A waveguide of width 3 with one bulge

x | 0 | 6 | 7 | 11 | 15 | 19 | 20
ceiling | 3 | 1 | 2 | 1 | 2 | 4 | 3
floor | 0 | 0 | 0 | 0 | 0 | 0 | 0

Two hard walls run straight between these heights, and level beyond them. Bound the eigenvalues λₙ of −∇² below the continuum.

Bounds are rounded outwards (lower ones down, upper ones up). Gaps and percentages come from the printed numbers.

The continuum's edge is π²/9 = 1.096623. A cross-section of width w costs at least V = π²/w², so the lowest level of −f″ + Vf is a lower bound. Trial states f(x) times the local transverse ground state instead see W = V + (π²(a² + ab + b²)/3 + (a − b)²/4)/w², where a and b are the floor's and ceiling's slopes. So every level of −f″ + Wf is an upper bound (Born–Huang).

x | w | a, b | Ww²
0 to 6 | 3 to 1 | 0, −1/3 | 28π²/27 + 1/36 = 10.26
6 to 7 | 1 to 2 | 0, 1 | 4π²/3 + 1/4 = 13.41
7 to 11 | 2 to 1 | 0, −1/4 | 49π²/48 + 1/64 = 10.09
11 to 15 | 1 to 2 | 0, 1/4 | 49π²/48 + 1/64 = 10.09
15 to 19 | 2 to 4 | 0, 1/2 | 13π²/12 + 1/16 = 10.75
19 to 20 | 4 to 3 | 0, −1 | 4π²/3 + 1/4 = 13.41

At the energy edge − κ², the solution that decays on the left starts with f′/f = κ. By Sturm, a level lies lower exactly if f has a node or ends with f′/f < −κ. In unit steps, integrate with each step's least V at κ = 0.42, and with its largest W at κ = 0. The integration carries unrounded values.

to x | w there | least V | f′/f | largest W | f′/f
1 | 8/3 | 1.097 | 0.420 | 1.443 | 0.311
2 | 7/3 | 1.388 | 0.605 | 1.885 | 0.754
3 | 2 | 1.813 | 0.884 | 2.566 | 1.163
4 | 5/3 | 2.467 | 1.209 | 3.695 | 1.591
5 | 4/3 | 3.553 | 1.604 | 5.773 | 2.154
6 | 1 | 5.552 | 2.144 | 10.263 | 3.025
7 | 2 | 2.467 | 1.300 | 13.409 | 3.509
8 | 7/4 | 2.467 | 1.248 | 3.295 | 1.546
9 | 3/2 | 3.223 | 1.503 | 4.485 | 1.833
10 | 5/4 | 4.386 | 1.852 | 6.458 | 2.310
11 | 1 | 6.317 | 2.318 | 10.091 | 2.997
12 | 5/4 | 6.317 | 2.323 | 10.091 | 2.999
13 | 3/2 | 4.386 | 1.872 | 6.458 | 2.321
14 | 7/4 | 3.223 | 1.533 | 4.485 | 1.851
15 | 2 | 2.467 | 1.266 | 3.295 | 1.500
16 | 5/2 | 1.579 | 0.885 | 2.689 | 1.279
17 | 3 | 1.097 | 0.573 | 1.721 | 0.871
18 | 7/2 | 0.806 | 0.284 | 1.195 | 0.524
19 | 4 | 0.617 | −0.041 | 0.878 | 0.184
20 | 3 | 0.617 | −0.398 | 1.490 | 0.458

The first ends above −0.42 with no node, so no level is below 0.9202. The second fails to show binding. These and finer steps give these levels, where with V only the first is a bound:

step | levels with V | with W
1 | 0.9245 | unbound
1/4 | 0.9951 | unbound
1/32 | 1.0183 | 1.096620

Cutting off a lead 1.5 widths down with a Robin wall of coefficient κ leaves a tail that costs at least its threshold minus κ². So λₙ is at least the smaller of that and the cut region's n-th level, which finite elements bound by Lehmann–Goerisch. The same functions, with tails that decay at the rate κ, give upper bounds. Binding is the edge minus the upper bound.

n | κ | lower | upper | binding/edge | gap/binding
1 | 0.1697 | 1.06777 | 1.06780 | 2.63% | 0.10%

Neumann cuts at x = 0 and 20 leave level 2 at or above 1.624, so exactly one level lies below the edge. Of the binding energy of λ₁, in steps of 1/32, V gives 272%, and W gives 0.01%.